Free energy of a mixed-spin Heisenberg cluster on a Möbius ladder of 4 rungs

Quantum spins a, c, e, g of size 1 and b, d, f, h of size 1/2 have H = ΣJ S·S′ = a·b + a·e + a·h + b·c + b·f + c·d + c·g + d·e + d·h + e·f + f·g + g·h. With ħ and Boltzmann's constant 1, bound F = −T ln Z at T = 2.

Bounds are rounded outwards (lower ones down, upper ones up), and the gaps between them come from the printed numbers.

There are 3⁴ × 2⁴ = 1296 states. With X = S(S + 1) = 2 and 3/4, the means mₙ of Hⁿ over them are m₁ = 0, m₂ = ΣJ²XX′/3 = (8×(3/4)×2 + 2×2² + 2×(3/4)²)/3 = 169/24 and, with no triangles, m₃ = −ΣJ³XX′/6 = −(8×(3/4)×2 + 2×2² + 2×(3/4)²)/6 = −169/48. Exact integer traces give the next ones as 1099/8, −51335/288, 4758661/1152, −2259873/256.

Adding angular momenta, b·(a + f) ≥ −5/4, e·(a + d + f) ≥ −3, h·(a + d + g) ≥ −7/4, c·(b + d + g) ≥ −3 and f·g ≥ −1, so H ≥ −10. Parallel spins give the ceiling 13/2.

Z/1296 is the mean over the spectrum of φ(x) = exp(−(1/2)x), whose derivatives alternate in sign. A Gauss, Radau or Lobatto rule replaces the spectrum by a few weighted nodes with the same first K moments. It fixes none, one or both of those two ends as nodes, and the others are the roots of an orthogonal polynomial. By Hermite's remainder it overestimates Z if it has a node at −10, and otherwise underestimates it.
K = 2: Radau gives (169/2569) φ(−10) + 0.9342 φ(169/240) ≈ 9.76 + 0.66, so F ≥ −19.022.
   Radau gives (6/7) φ(−13/12) + (1/7) φ(13/2) ≈ 1.473 + 0.006, so F ≤ −15.116.
K = 3: Lobatto gives 0.02939 φ(−10) + 0.8763 φ(−39/107) + 0.09435 φ(13/2) ≈ 4.362 + 1.051 + 0.004, so F ≥ −17.714.
   Gauss, from the roots of 24x² + 12x − 169, gives 0.4531 φ((−3 − √1023)/12) + 0.5469 φ((−3 + √1023)/12) ≈ 1.947 + 0.163, so F ≤ −15.827.
K = 4: Radau, from the roots of 1427036x² − 1268602x − 8652969, gives 0.009512 φ(−10) + 0.5642 φ(−2.058) + 0.4263 φ(2.947) ≈ 1.412 + 1.579 + 0.098, so F ≥ −16.590.
   Radau, from the roots of 47996x² + 123104x − 230607, gives 0.290176 φ(−3.82200) + 0.66849 φ(1.2571) + 0.041336 φ(13/2) ≈ 1.9615 + 0.3565 + 0.0016, so F ≤ −16.016.
K = 5: Lobatto, from the roots of x² + 1.262x − 5.280, gives 0.0044932 φ(−10) + 0.3872 φ(−3.014) + 0.57745 φ(1.752) + 0.030842 φ(13/2) ≈ 0.6669 + 1.7475 + 0.2405 + 0.0012, so F ≥ −16.288.
   Gauss, from the roots of x³ + 0.98532x² − 19.016x − 3.4175, gives 0.1558 φ(−4.799) + 0.6288 φ(−0.1784) + 0.2154 φ(3.992) ≈ 1.717 + 0.687 + 0.029, so F ≤ −16.112.
K = 6: Radau, from the roots of x³ − 0.9527848x² − 17.29329x + 8.334423, gives 0.00207394 φ(−10) + 0.237892 φ(−3.95397) + 0.608389 φ(0.475703) + 0.151645 φ(4.43105) ≈ 0.3078 + 1.7178 + 0.4796 + 0.0165, so F ≥ −16.184.
   Radau, from the roots of x³ + 4.18594x² − 10.8070x − 18.7955, gives 0.08816 φ(−5.526) + 0.50695 φ(−1.2921) + 0.3851 φ(2.632) + 0.01975 φ(13/2) ≈ 1.3971 + 0.9673 + 0.1033 + 0.0008, so F ≤ −16.141.

Twenty traces took 1 s. Gaps are relative to −T ln 1296 − F, which is 1.82 at the last row's midpoint, and K = 11 is skipped.
K | F ≥ | F ≤ | gap
6 | −16.184 | −16.141 | 2.4%
7 | −16.1581 | −16.1488 | 0.51%
8 | −16.1531 | −16.1510 | 0.12%
9 | −16.15179 | −16.15145 | 0.019%
10 | −16.151606 | −16.151545 | 0.0034%
12 | −16.1515610 | −16.1515596 | 7.7×10⁻⁵%
For the lower bound at K = 6, the bond-by-bond floor −27/2 gives −16.232, and the floor −8.27 from a certified diagonalization gives −16.169.

The susceptibility has χT = tr M²e^(−H/T)/Z, with M = ΣSᶻ. The same rules bound that trace, on the spectrum weighted by M², and it is divided by the opposite bound on Z. The mean of M² over all states is ΣX/3 = 11/3, that of M²H is (2/9)ΣJXX′ = 169/36, and higher powers of H give 1109/36, 12737/144, 278155/432, 12730001/5184. With K = 12:
T | F ≥ | F ≤ | χT ≥ | χT ≤
8 | −57.785 | −57.784 | 3.118 | 3.119
4 | −29.576 | −29.575 | 2.642 | 2.643
2 | −16.152 | −16.151 | 1.895 | 1.896
1 | −10.530 | −10.528 | 1.035 | 1.039
1/2 | −8.88 | −8.69 | 0.30 | 0.81